First hole band in a continuum model of twisted bilayer MoTe₂ at 3.7°

Take a moiré period of 5.5 nm and a mass of 0.6 mₑ, rounded so that a wave p = (h, j), in reciprocal vectors 60° apart, costs 110|p|² = 110(h² + hj + j²) meV. Summing over g = (1, 0), (−1, 1), (0, −1), and with illustrative couplings, one valley's holes see −22 Σ cos(g·r + 90°) in layer 1 and −22 Σ cos(g·r − 90°) in layer 2. Tunnelling out of layer 2 multiplies by −13 Σ exp(iq·r), over q = (−1/3, −1/3), (2/3, −1/3), (−1/3, 2/3). Bloch vector k has p = k + G + K in layer 1 and k + G − K in layer 2, with K = (1/3, 1/3). G is any reciprocal vector. With bands E₁(k) ≤ E₂(k) ≤ …, bound the first one's width W and the gap Δ = min E₂ − max E₁, and test whether the band is topological.

Bounds not marked as approximate are rounded outwards (lower ones down, upper ones up), scaled squared distances up and margins down. Percentages and bounds on W and Δ come from the printed numbers.

The potential is at least −57.2 and the tunnelling at most 39 in norm, so H ≥ 110|p|² − 96.2. Using that on the waves beyond a cutoff, in the Schur complement, gives a lower matrix to set against Ritz's. At Γ and ±K, combine each wave with its turns by 120°, which takes (1, 0) to (−1, 1), and by 240°, weighted by 1, ωᵐ and ω²ᵐ, with ω = exp(2πi/3). H conserves this rotation index m, and the waves with |p|² ≤ 1/3 give these small matrices:

k | m | layer: diagonal entry | size of coupling | lowest level ≤ | with more waves
Γ | 0 | 1: 110/3 − 22 cos 90° = 110/3; 2: 110/3 − 22 cos 90° = 110/3 | 26 | 10.7 | [8.6, 8.7]
Γ | 1 | 1: 110/3 − 22 cos 210° ≈ 55.72; 2: 110/3 − 22 cos 210° ≈ 55.72 | 13 | 42.8 | [32.8, 32.9]
Γ | 2 | 1: 110/3 − 22 cos 330° ≈ 17.61; 2: 110/3 − 22 cos 330° ≈ 17.61 | 13 | 4.7 | [3.3, 3.4]
K | 0 | 1: 110/3 − 22 cos 90° = 110/3; 2: 0 | 13√3 | −10.7 | [−15.7, −15.6]
K | 1 | 1: 110/3 − 22 cos 330° ≈ 17.61 | – | 17.7 | [11.0, 11.1]
K | 2 | 1: 110/3 − 22 cos 210° ≈ 55.72 | – | 55.8 | [43.9, 44.0]

Inversion with the layers swapped gives −K the levels of K, with the same m. In the whole zone |k| ≤ 1/√3, and one lower matrix serves for all levels below 14 if the omitted waves lie higher:

waves | omitted waves at least | upper − lower for E₁ and E₂ at the corners
24 | 110(√(13/3) − 1/√3)² − 96.2 ≈ 153 | up to about 0.65
42 | 110(√(19/3) − 1/√3)² − 96.2 ≈ 317 | up to about 0.011

The symmetry k → −k, the rotations and a mirror with complex conjugation leave 1/12 of the zone, a triangle with corners Γ = (0, 0), M = (1/2, 0) and K = (1/3, 1/3). Cut it into cells, and let μ ≤ E₁ be the lower matrix's least eigenvalue. For any point c, μ − 110|k − c|² is concave in k, so its least value at the corners bounds the whole cell. With rounded entries, four triangles give E₁ ≥ −16.2:

corners | μ there | c | 110 × squared distance to c | least difference
Γ, M, (1/6, 1/6) | 3.3, −13.2, −9.8 | (0.4, 0.01) | 18.1, 1.1, 4.7 | −14.8
(1/6, 1/6), (1/3, 1/12), K | −9.8, −12.3, −15.7 | (0.33, 0.27) | 6.0, 3.8, 0.5 | −16.2
(1/3, 1/12), (5/12, 1/6), K | −12.3, −14.6, −15.7 | (0.33, 0.27) | 3.8, 1.1, 0.5 | −16.2
(1/3, 1/12), M, (5/12, 1/6) | −12.3, −13.2, −14.6 | (0.43, 0.13) | 1.8, 1.4, 0.2 | −14.8

From above, freeze each cell's lowest state at its centre. Its energy is convex in k, so the corners prove E₁ ≤ 6.6:

corners | frozen state's energy there
Γ, (1/4, 0), (1/12, 1/12) | 6.6, −6.4, −2.2
(1/12, 1/12), (1/4, 0), (1/6, 1/6) | −2.3, −6.4, −8.9
(1/6, 1/6), M, K | −8.6, −9.9, −14.0
(1/4, 0), M, (1/6, 1/6) | −7.1, −11.8, −7.7

E₂ is bounded from below like E₁, after adding to the lower matrix a large multiple of the projector on the centre's lowest state, which has rank one. Conversely, E₁ ≤ −15.687 at K, E₁ ≥ 3.365 at Γ and E₂ ≤ 5.048 at M, so Δ ≤ 1.683 and W ≥ 19.052. The slack is the distance to that, as a share of it. Now bisect the worst cell repeatedly, each half keeping its parent's bound if that is better. Here the corner values and distances aren't rounded.

triangles, at most | min E₁ ≥ | max E₁ ≤ | min E₂ ≥ | W ≤ | slack | time
4 | −16.2 | 6.6 | 2.9 | 22.8 | 20% | 92 ms
16 | −15.694 | 3.370 | 5.012 | 19.064 | 0.063% | 0.4 s

So 19.052 ≤ W ≤ 19.064 and 1.642 ≤ Δ ≤ 1.683 meV. The band is isolated, with Δ/W ≥ 0.086, and has m = 2, 0 and 0 at Γ, K and −K. Up to sign, their sum is the Chern number modulo 3, so it isn't zero.

As the tunnelling varies from its 13 meV, these are the lowest state's m and the least margin by which it lies below the next:

tunnelling | Γ | K | −K
2 | 2, by 2.7 | 0, by 20 | 0, by 20
5 | 2, by 6.8 | 0, by 21 | 0, by 21
12 | 2, by 6.5 | 0, by 25 | 0, by 25
30 | 0, by 15 | 0, by 43 | 0, by 43

So bands 1 and 2 touch at Γ between 12 and 30.